Beyond T2 with three-electron density matrices: Cl₃⁺ with Cl–Cl at 4.1 Å, (6e, 5o)

The model geometry is C2v, with these bond lengths in Å: Cl1–Cl2, Cl2–Cl3 2.03. Angle: Cl1–Cl2–Cl3 109°. From there Cl1–Cl2 and Cl2–Cl3 are set to 4.1 Å, the pieces moving rigidly. H is the Coulomb Hamiltonian of 6 electrons in the 5 natural orbitals of a ¹A₁ CASSCF/cc-pVDZ solution, with 22 inner orbitals (11 a₁, 1 a₂, 3 b₁, 7 b₂) kept full. This finite model is defined by its integrals in double precision, and its lower bounds say nothing about the continuum.

Orbitals (C2v labels; main atomic weights):
1 (b₂): nonbonding; Cl1/Cl3 3p 99%
2 (a₁): Cl2 3p
3 (a₂), 4 (b₁): nonbonding π; Cl1/Cl3 3p 100%
5 (b₂): Cl2 3p

The determinant Φ with occupations |22020⟩ lies at −1377.6459 hartree. E is H's lowest singlet eigenvalue, in millihartree (mEh) from there, and −E will be called the correlation energy. How much of the gap that the two-electron conditions leave do the four three-electron conditions close, and which of them matter?

Energy bounds are rounded outwards (lower ones down, upper ones up). The gaps and percentages that follow come from the printed numbers, and are rounded up where marked ≤.

⟨H⟩ is linear in the one- and two-electron density matrices (the moments), so its minimum under conditions that every state obeys is a lower bound, here certified in interval arithmetic. The minimizing moments are called the optimum. With annihilators a, occupations n = a†a and their total N, ⟨B†B⟩ ≥ 0 for any linear combination B of monomials aa (D), a†a† (Q) or a†a (G). For aaa (T1) or a†aa (T2), the three-electron terms cancel in ⟨B†B + BB†⟩ ≥ 0. The moments are spin-invariant, and obey the sum rules ⟨X(N − 6)⟩ = ⟨XS_z⟩ = 0 for X = 1 or a†a.

Full CI (17 ¹A₁ functions) gives a state Ψ with the leading weights |21111⟩ 1.00. Φ has little weight in it, so the correlation energy here includes a change of configuration. Ψ proves E ≤ −327.4903 and is numerically exact, so a lower bound's gap to that is its own slack. With two-electron moments alone:
conditions | E ≥ | gap | gap over −E | seconds
DQG | −348.3 | 20.8097 | 6.4% | 0.05
DQG+T1 | −330.42 | 2.9297 | 0.89% | 0.06
DQG+T1+T2 | −328.680 | 1.1897 | 0.36% | 0.2

T1 and T2 each ask only that a sum of two squares be positive. With three-electron moments as further unknowns, each square can be held positive alone: ⟨B†B⟩ ≥ 0 for B of type aaa (D3) and a†a†a† (Q3), which add up to T1, and a†aa (E3) and a†a†a (F3), which add up to T2. The sum rules, now also with X = a†a†aa, tie the 20 electron triples to the 15 pairs. The unknowns grow from 64 to 303, and the new conditions are matrices of these sizes, by spatial symmetry.
operators | a₁ | a₂ | b₁ | b₂
D3, Q3, spin 1/2 | 10 | 10 | 10 | 10
D3, Q3, spin 3/2 | 3 | 3 | 3 | 1
E3, F3, spin 1/2 | 31 | 31 | 31 | 32
E3, F3, spin 3/2 | 13 | 13 | 13 | 11

Each line below adds some of them to DQG+T1+T2. An eigenvalue is the least value of a condition's mean square over B with coefficients of norm 1, and the last column has those below −10⁻⁵ of the conditions left out, at the optimum found. That optimum is uncertified. Its three-electron moments do not enter ⟨H⟩ and need not be unique, so one violated inequality can sometimes be mended at no cost, even where the whole condition cannot.
added | E ≥ | gap over −E | share of the DQG+T1+T2 gap closed | seconds | eigenvalues
D3 and Q3 | −328.653 | 0.36% | 2.3% | 0.3 | E3 −0.025, F3 −0.023
E3 | −327.5090 | 0.0057% | 98% | 0.4 | Q3 −0.00050, F3 −0.00063
F3 | −327.4904 | ≤ 0.000031% | 99.99% | 0.5 | –
E3 and F3 | −327.4904 | ≤ 0.000031% | 99.99% | 0.5 | –
all four | −327.4904 | ≤ 0.000031% | 99.99% | 0.4 | –

With D3 and Q3, the optimum violates E3, for example on orbitals 1 [nonbonding] and 3, 4 [nonbonding π]. Take B₁ = a†₃↓a₄↓a₁↑, B₂ = a†₄↓a₃↓a₁↑, B₃ = a†₃↑a₄↑a₁↑ and B₄ = a†₄↑a₃↑a₁↑, with B₁†B₂ = B₃†B₄ = 0.
rounded mean of | Ψ | optimum
B₁†B₁ = n₁↑(1−n₃↓)n₄↓ = n₁↑n₄↓ − n₁↑n₃↓n₄↓ | 0.167 | 0.180
B₂†B₂ = n₁↑n₃↓(1−n₄↓) | 0.167 | 0.180
B₃†B₃ = n₁↑(1−n₃↑)n₄↑ | 0.167 | 0.175
B₄†B₄ = n₁↑n₃↑(1−n₄↑) | 0.167 | 0.175
B₁†B₃ = −n₁↑a†₃↑a†₄↓a₄↑a₃↓ | −0.167 | −0.141
B₁†B₄ = n₁↑a†₄↑a†₄↓a₃↓a₃↑ | 0.000 | −0.053
B₂†B₃ = n₁↑a†₃↑a†₃↓a₄↓a₄↑ | 0.000 | −0.053
B₂†B₄ = −n₁↑a†₃↓a†₄↑a₄↓a₃↑ | −0.167 | −0.141
For B = B₁ + B₂ + B₃ + B₄, the last column gives ⟨B†B⟩ = 0.180 + 0.180 + 0.175 + 0.175 − 2×0.141 − 2×0.053 − 2×0.053 − 2×0.141 = −0.066, against 0.000 in Ψ. T2 lets this pass, because the optimum's ⟨BB†⟩ is just large enough to make up for it. Imposing this 4×4 block alone gives E ≥ −327.692, closing 83% of the gap of that rung.

With E3, the optimum violates F3, for example on orbitals 1 [nonbonding], 2 [Cl2 3p], 3, 4 [nonbonding π] and 5 [Cl2 3p]. Take B₁ = a†₁↑a†₂↑a₄↑ and B₂ = a†₅↑a†₅↓a₃↓.
rounded mean of | Ψ | optimum
B₁†B₁ = (1−n₁↑)(1−n₂↑)n₄↑ = n₄↑ − n₁↑n₄↑ − n₂↑n₄↑ + n₁↑n₂↑n₄↑ | 0.00000 | 0.00023
B₂†B₂ = n₃↓(1−n₅↑)(1−n₅↓) | 0.00001 | −0.00001
B₁†B₂ = a†₄↑a₂↑a₁↑a†₅↑a†₅↓a₃↓ = a†₄↑a†₅↑a†₅↓a₃↓a₂↑a₁↑ | 0.00000 | −0.00021
The last column's −0.00001 for B₂ is already impossible, and the cross term makes it worse. For B = B₁ + B₂, ⟨B†B⟩ = 0.00023 − 0.00001 − 2×0.00021 = −0.00020, against 0.00001 in Ψ. T2 lets this pass, because the optimum's ⟨BB†⟩ is about 0.42, which makes up for it. Imposing this 2×2 block alone gains next to nothing.

The optima can be compared with Ψ. In this selection, n with no arrow counts both spins, and S is an orbital's spin.
rounded mean of | Ψ | all four | DQG+T1+T2 | DQG
n₁ | 2.000 | 2.000 | 1.835 | 1.803
n₂ | 1.000 | 1.000 | 1.049 | 1.146
n₃ | 1.000 | 1.000 | 1.034 | 0.954
n₄ | 1.000 | 1.000 | 1.034 | 0.951
n₅ | 1.000 | 1.000 | 1.048 | 1.145
S₂·S₃ | −0.500 | −0.500 | −0.429 | −0.473
S₂·S₅ | 0.250 | 0.250 | 0.214 | 0.151

So −327.4904 ≤ E ≤ −327.4903. The three-electron conditions close the gap to 0.0001 mEh, for 2.0 times the run time.